Delsarte–Yudin and Cohn–Woo three-point bounds for 10 particles on the sphere S² with the Riesz repulsion 1/r²

N = 10 classical particles lie on the unit sphere in ℝ³, and r is the chord between two. The energy E sums 1/r² over all 45 pairs, and E₀ is its minimum.

Bounds are rounded outwards (lower ones down, upper ones up) after allowing for numerical error, which can move even a round value. The percentages that pairs and triples leave or close come from the printed bounds.

With t = x·y = 1 − r²/2, a pair has f(t) = 1/(2 − 2t). The zonal polynomials of S² are P₁ = t, P₂ = (3t² − 1)/2, P₃ = (5t³ − 3t)/2, P₄ = (35t⁴ − 30t² + 3)/8, P₅ = (63t⁵ − 70t³ + 15t)/8, … By the addition theorem, each structure factor S_k = 1 + (1/5) Σ_pairs P_k(t) is a sum of squares. For h = Σ c_k P_k,
E = 50 c₀ − 5 h(1) + Σ_pairs (f − h) + 5 Σ_(k≥1) c_k S_k,
so E₀ ≥ 50 c₀ − 5 h(1) if h ≤ f and c₁, c₂, … ≥ 0.

Where should h touch f? The uniform moments are ⟨t^j⟩ = 0, 1/3, 0, 1/5, 0, … If S₁ to S_m vanished, a particle's 9 partners would have Σ t^j = 10⟨t^j⟩ − 1 = −1, 7/3, −1, 1, −1, … up to j = m. Rule m, the Gauss or Radau quadrature for these sums, puts w partners at each root t of a polynomial. As f's derivatives are nonnegative, its Hermite interpolant there is an h ≤ f. Each has c_k ≥ 0, and proves E₀ ≥ 5 Σ w f. The last column is the rule's own 1 + Σ w P_(m+1)(t), which no real configuration can make negative. All entries are calculated from the unrounded t and w.
m | polynomial | t (w) | f(t) | lower bound | S_(m+1)
1 | 9t + 1 | −1/9 (9) | 0.4500 | 20.24 | −3.3
2 | (t + 1)(6t − 1) | −1 (2.14), 1/6 (6.86) | 0.2500, 0.6000 | 23.24 | −2.8
3 | 9t² + 3t − 2 | −2/3 (4), 1/3 (5) | 0.3000, 0.7500 | 24.749 | −0.65
4 | (t + 1)(5t² + t − 1) | −1 (0.56), −0.558 (3.79), 0.358 (4.66) | 0.2500, 0.3209, 0.7791 | 24.916 | 2.1
At m = 5, 5t³ + 15t² + 3t − 3 has a root outside (−1, 1). Rule 4 has S₆ = 3.6, S₇ = −1.3, S₈ = 0.61, S₉ = 0.67, S₁₀ = 1.4. Imposing S_k ≥ 0 up to k = 18 gives 24.9415.

For an explicit h of degree 4, round the nodes to −1, −0.55, −0.55, 0.35, 0.35 (doubled where h is tangent). Calculated unrounded and shown to 4 decimals, f's divided differences are
order 0: 0.25, 0.3226, 0.3226, 0.7692, 0.7692
order 1: 0.1613, 0.2081, 0.4963, 1.1834
order 2: 0.1041, 0.3202, 0.7635
order 3: 0.1601, 0.4926
order 4: 0.2463
h = 0.25 + 0.1613(t + 1) + 0.1041(t + 1)(t + 0.55) + 0.1601(t + 1)(t + 0.55)² + 0.2463(t + 1)(t + 0.55)²(t − 0.35)
= 0.4909 + 0.5007t + 0.6046t² + 0.5911t³ + 0.2463t⁴
= 0.7417 + 0.8554 P₁ + 0.5438 P₂ + 0.2364 P₃ + 0.0563 P₄.
Here f − h = (t + 1)(t + 0.55)²(t − 0.35)² f⁽⁵⁾(ξ)/120 ≥ 0, h(1) = 2.4336 and E₀ ≥ 24.91.

Could real particles follow rule 4? Call its shells A, B, C. The polynomials ℓ_a = Σ ℓ_ak P_k that are 1 on shell a and 0 on the others are 0.2222 + 0.3333 P₁ + 1.1111 P₂, 0.0616 − 1.5851 P₁ − 1.6466 P₂, 0.7162 + 1.2517 P₁ + 0.5355 P₂. Sums of their products would be uniform averages, so a pair in shell c, at t, would carry 10 Σ ℓ_ak ℓ_bk P_k(t)/n_k − ℓ_a(1)δ_bc − ℓ_b(1)δ_ac triangles with the other sides a and b, where n_k = 1, 3, 5 counts harmonics. The table uses the unrounded t and ℓ, and takes each triangle on one of its sides.
ab on c | Gram determinant | count
AA on A | −4 | −0.741
AB on A | −2.428 | 1.409
AC on A | −0.412 | −1.113
BB on A | −1.247 | −2.914
BC on A | −0.04 | 5.291
CC on A | −0.513 | 0.48
BB on B | −0.283 | 1.526
BC on B | 0.472 | 1.687
CC on B | 0.288 | 2.195
CC on C | 0.707 | 1.817
The count is negative for AA on A, AC on A and BB on A. The count is positive, although a negative determinant forbids the triangle, for AB on A, BC on A, CC on A and BB on B.

For three distinct particles x, y, z let u = x·y, v = x·z, p = y·z − uv and q = (1 − u²)(1 − v²). The zonal polynomials of the azimuths about x become Q₀ = 1, Q₁ = p, Q₂ = 2p² − q, Q₃ = 4p³ − 3pq, Q₄ = 8p⁴ − 8p²q + q², Q₅ = 16p⁵ − 20p³q + 5pq², … Averaged over triples, M_k[i, j] = 8⟨u^i v^j Q_k⟩ + ⟨u^(i+j) (1 − u²)^k⟩ is positive semidefinite, by the same addition theorem, and the Gram determinant requires q ≥ p². A semidefinite program adds this up to total degree D, and interval arithmetic verifies its bound.
D | moments | nearest shells t (w) with w > 0.06, uncertified | lower bound | seconds
8 | 40 | …, −0.77 (1.1), −0.66 (0.9), −0.42 (2.1), 0.16 (0.3), 0.37 (4.3) | 24.9712 | 0.2
10 | 66 | …, −0.77 (1.4), −0.52 (2.4), −0.05 (0.6), 0.3 (1.9), 0.42 (2.5) | 25.0231 | 1.0
12 | 101 | …, −0.57 (2), −0.32 (0.9), 0.18 (1.2), 0.39 (3.3), 0.5 (0.2) | 25.03278 | 2.4
14 | 146 | …, −0.69 (1.4), −0.47 (1.6), −0.13 (0.4), 0.22 (1.4), 0.41 (3.1) | 25.03889 | 20
16 | 203 | …, −0.58 (0.7), −0.41 (1.4), 0.17 (1.5), 0.31 (0.3), 0.42 (3) | 25.041254 | 55

The best of 1000 numerical descents has, numerically, the point group D4d and 2 kinds of site (8 + 2). Its pairs lie at t = −1 (×1), −0.760 (×8), −0.640 (×4), −0.424 (×8), 0.180 (×8), 0.400 (×8), 0.424 (×8), where f = 0.2500, 0.2841, 0.3049, 0.3511, 0.6098, 0.8331, 0.8685 (at the unrounded t). Its verified energy gives 25.041254 ≤ E₀ ≤ 25.041360. Pairs alone leave 0.40% of the upper bound. Triples close 29.7% of that at D = 8, 81.7% at D = 10, 91.4% at D = 12, 97.5% at D = 14 and 99.9% at D = 16, leaving 0.00042%.

At D = 10 the gain over pairs (uncertified) falls to 9% without M₁, 37% without M₂ and 76% without M₃. It stays above 95% without any one of q ≥ p², M₀, M₄ and M₅. At D = 16, no pair's slack can exceed the gap, so interval bounds on it show that a ground state has every r ≥ 0.76.